Lattice gas on the half-garnet lattice, with V₁, V₂, V₃, V₄ and V₄′

The infinite half-garnet lattice has sites (3,0,−2), (2,1,0), (−2,3,0), (0,2,1), (1,0,2), (0,−2,3), repeated with periods (4,4,4), (4,−4,4) and (−4,4,4), with metric R² = x² + y² + z². Each site has an occupation n = 0 or 1, and H = Σ V nᵢnⱼ, counting each pair once, with couplings labelled by symmetry class.

class | R² | example | pairs per site
1 | 6 | (2,1,0) to (0,2,1) | 2
2 | 20 | (2,1,0) to (−2,3,0) | 2
3 | 22 | (−2,3,0) to (1,0,2) | 2
4 | 38 | (6,3,0) to (1,0,2) | 4
4′ | 38 | (−6,1,0) to (0,2,1) | 2

Bound the least energy per site E₀ at each density θ from 0 to 1/2, for (V₁, V₂, V₃, V₄, V₄′) = (4, −1, 1, 1, 1) and (6, 1, 2, 1, 1).

With spatial averages θ = ⟨n⟩ and P = ⟨nᵢnⱼ⟩, the energy per site is E = 2V₁P₁ + 2V₂P₂ + 2V₃P₃ + 4V₄P₄ + 2V₄′P₄′. An inequality that holds in every state of a small cluster can be averaged over all the cluster's symmetry images. That makes it a linear constraint on these moments in any configuration, periodic or not. Below, a, b, c, … are the values on a cluster's sites, in order, and brackets give the classes of their pairs. Coexisting domains of two structures attain the chord between their points (θ, E). Kanamori's method proves a chord to be E₀ by writing E minus the chord as a sum of nonnegative terms.

For (4, −1, 1, 1, 1), E = 8P₁ − 2P₂ + 2P₃ + 4P₄ + 2P₄′. A search of periodic cells suggests these structures, with moments (θ, P₁, P₂, P₃, P₄, P₄′):
I: the empty lattice; (0, 0, 0, 0, 0, 0); E = 0
II: particles only where y ≡ 1 mod 2 (6-site cell, space group I4₁22); (1/3, 0, 1/3, 0, 0, 0); E = −2/3
III: vacancies only where z ≡ 1 mod 2 (6-site cell, space group I4₁22); (2/3, 1/3, 2/3, 1/3, 1/3, 1/3); E = 4

On the triangle a (2,1,0), b (6,3,0), c (1,0,2) [ac in class 1; ab in 2; bc in 4], the integer N = b+c−a has ⟨N⟩ = θ and ⟨N²⟩ = 3θ − 2P₁ − 2P₂ + 2P₄, so N(N−1) ≥ 0 gives L₁ = θ − P₁ − P₂ + P₄ ≥ 0.
Chord I–II is exact, as E + 2θ = 2L₁ + 10P₁ + 2P₃ + 2P₄ + 2P₄′ ≥ 0.
On the triangle a (2,1,0), b (6,3,0), c (0,2,1) [ac in 1; ab in 2; bc in 4′], (a−b+c)(a−b+c−1) ≥ 0 gives L₂ = θ + P₁ − P₂ − P₄′ ≥ 0.
On (6,3,0), (0,2,1), (1,0,2) [bc in 1; ac in 4; ab in 4′], (a+b+c−1)(a+b+c−2) ≥ 0 gives L₃ = 1 − 3θ + P₁ + P₄ + P₄′ ≥ 0.
On (3,0,−2), (2,1,0), (0,2,1) [ab, bc in 1; ac in 3], (a+b+c−1)(a+b+c−2) ≥ 0 gives L₄ = 1 − 3θ + 2P₁ + P₃ ≥ 0.
Chord II–III is exact, as E − (14θ − 16/3) = (2/3)L₁ + (4/3)L₂ + (10/3)L₃ + 2L₄ ≥ 0.

So at chemical potential μ the ground state has θ = 1/3 for −2 < μ < 14. A linear program at fixed θ also bounds E₀, starting from the range that the one-site moment leaves each term alone (Fréchet's inequalities). At the θ of II these already give E₀ ≥ −2/3, which it attains. The L add nothing there.

For (6, 1, 2, 1, 1), E = 12P₁ + 2P₂ + 4P₃ + 4P₄ + 2P₄′. The candidates are:
I: θ = 0, E = 0
IV: particles only where z ≡ 3 mod 4 (6-site cell, space group F222); (1/6, 0, 0, 0, 0, 0); E = 0
II: θ = 1/3, E = 2/3
V: particles only where y ≡ 0, 3 mod 4 (6-site cell, space group C2); (1/2, 1/6, 1/3, 1/6, 1/6, 1/6); E = 13/3

Chord I–IV is exact, as E = 12P₁ + 2P₂ + 4P₃ + 4P₄ + 2P₄′ ≥ 0.
On a (3,0,−2), b (4,2,−1), c (2,1,0), d (−2,3,0), e (0,2,1), f (1,0,2) [ab, ac, bc, ce, cf, de, ef in 1; af, be, cd in 2; ae, bf, df in 3; ad in 4; bd in 4′], N = a+b+c+d+e+f has ⟨N⟩ = 6θ and ⟨N²⟩ = 6θ + 14P₁ + 6P₂ + 6P₃ + 2P₄ + 2P₄′, so (N−1)(N−2) ≥ 0 gives L₅ = 1 − 6θ + 7P₁ + 3P₂ + 3P₃ + P₄ + P₄′ ≥ 0.
Chord IV–II is exact, as E − (4θ − 2/3) = (2/3)L₅ + (22/3)P₁ + 2P₃ + (10/3)P₄ + (4/3)P₄′ ≥ 0.
On (2,1,0), (0,2,1), (1,0,2) [all pairs in class 1], (a+b+c−1)(a+b+c−2) ≥ 0 gives L₆ = 1 − 3θ + 3P₁ ≥ 0.
On a (3,0,−2), b (2,1,0), c (−2,3,0), d (0,2,1), e (1,0,2), f (0,−2,3) [ab, bd, be, cd, de, ef in 1; ae, bc, df in 2; ad, bf, ce in 3; ac, af, cf in 4], N = a+b+c+d+e+f has ⟨N⟩ = 6θ and ⟨N²⟩ = 6θ + 12P₁ + 6P₂ + 6P₃ + 6P₄, so (N−2)(N−3) ≥ 0 gives L₇ = 1 − 4θ + 2P₁ + P₂ + P₃ + P₄ ≥ 0.
Chord II–V is exact, as E − (22θ − 20/3) = 2L₃ + 2L₄ + (2/3)L₆ + 2L₇ ≥ 0.
So θ = 1/6 for 0 < μ < 4 and θ = 1/3 for 4 < μ < 22.

The searches whose results were kept took 0.02 s, with candidate clusters and inequalities already listed.